Lowest level of an octomino with free and attractive walls

A B C · ·
D E F G H

In the union of these 8 unit squares, a particle has the energy ∫|∇ψ|² + ∮αψ², so that ∂ψ/∂n + αψ = 0 on the boundary. Here α = −1 along the right of H; and α = 0 (free, or Neumann) on every other wall. Bound the lowest eigenvalue λ, in the continuum. Where is the coarse lower bound's slack?

Bounds are rounded outwards (lower ones down, upper ones up). Gaps come from the printed bounds.

A constant ψ gives λ ≤ (−1×1)/8 = −1/8. Along a straight run of squares, the energy per unit probability is at least the lowest level of an interval with the same length and end coefficients.

direction | runs | length | α at the ends | level ≥
along x | ABC | 3 | 0, 0 | 0
along x | DEFGH | 5 | −1, 0 | −1.0002
along y | AD, BE, CF | 2 | 0, 0 | 0
along y | G, H | 1 | 0, 0 | 0

No square's two runs are cheaper than D's, so slicing gives λ ≥ −1.0002.

From above, try a piecewise bilinear ψ with these corner values:

 0  0  1  1  ·  ·
 0  0  1  2  7 20
 0  0  1  2  7 20

Summed over A to H, ∫|∇ψ|² = (0 + 6 + 4 + 0 + 6 + 6 + 150 + 1014)/6 = 593/3 and ∫ψ² = (0 + 12 + 58 + 0 + 12 + 84 + 804 + 7068)/36 = 4019/18. The integral of ψ² is 400 where α = −1. So λ ≤ −3642/4019 ≤ −0.9061.

Hersch's method gives each shared edge its own number p, and adds p∫ψ² over that edge to the energy on one side and −p∫ψ² on the other, which changes nothing in total. Each square then separates into intervals with these Robin coefficients at their ends (α at walls), and λ is at least the lowest square's level. The table gives each interval's two coefficients and its ground state, with rounded constants and coordinates measured within the square, and adds up the exact levels, each rounded down.

square | x ends: ground state | y ends: ground state | level ≥
A | (0, −0.72): cosh(0.965x) | (−0.057, 0): cosh(0.241(1−y)) | −0.9307 − 0.0581 = −0.9888
B | (0.72, −0.821): cosh(0.846x + 1.3) | (−0.251, 0): cosh(0.523(1−y)) | −0.7152 − 0.2735 = −0.9887
C | (0.821, 0): cos(0.799(1−x)) | (−1.091, 0): cosh(1.28(1−y)) | 0.6383 − 1.6271 = −0.9888
D | (0, −0.788): cosh(1.02x) | (0, 0.057): cos(0.237y) | −1.0452 + 0.0559 = −0.9893
E | (0.788, −1.065): cosh(1.10x + 0.89) | (0, 0.251): cos(0.481y) | −1.2208 + 0.2313 = −0.9895
F | (1.065, −1.312): cosh(1.33x + 1.1) | (0, 1.091): cos(0.888y) | −1.7757 + 0.7881 = −0.9876
G | (1.312, −1.033): sinh(0.995x + 0.99) | (0, 0): 1 | −0.9898
H | (1.033, −1): sinh(0.995x + 2.0) | (0, 0): 1 | −0.9898

Hence λ ≥ −0.9898, set by G and H. Subdividing tightens this. Each row below uses the optimal p on its grid for the lower bound, and Rayleigh–Ritz with piecewise biquadratic functions for the upper one. Graded parts grow as 1:3:5:… from both ends.

parts per side | numbers p | functions | lower | upper | gap/(−upper) | time
1 | 9 | 47 | −0.9898 | −0.9856 | 0.43% | 8 ms
2 equal | 50 | 157 | −0.9888 | −0.9873 | 0.15% | 20 ms
4 graded | 228 | 569 | −0.98802 | −0.98762 | 0.041% | 30 ms
8 graded | 968 | 2161 | −0.987786 | −0.987686 | 0.010% | 0.1 s
16 graded | 3984 | 8417 | −0.987721 | −0.987694 | 0.0027% | 0.5 s

With undivided squares, the best p makes all 8 levels equal, and their Lagrange multipliers act as probabilities. On the best trial state the 8 inequalities have a total slack of −0.987694 − (−0.9898) ≈ 0.0021. The shares, uncertified, are:

square | multiplier | trial probability | slack
H | 87.4% | 87.6% | 0.2%
G | 11.1% | 10.9% | 31.8%
F | 1.0% | 1.0% | 25.2%
C | 0.3% | 0.3% | 41.8%
B | 0.1% | 0.1% | 0.6%
the other three together | 0.1% | 0.1% | 0.4%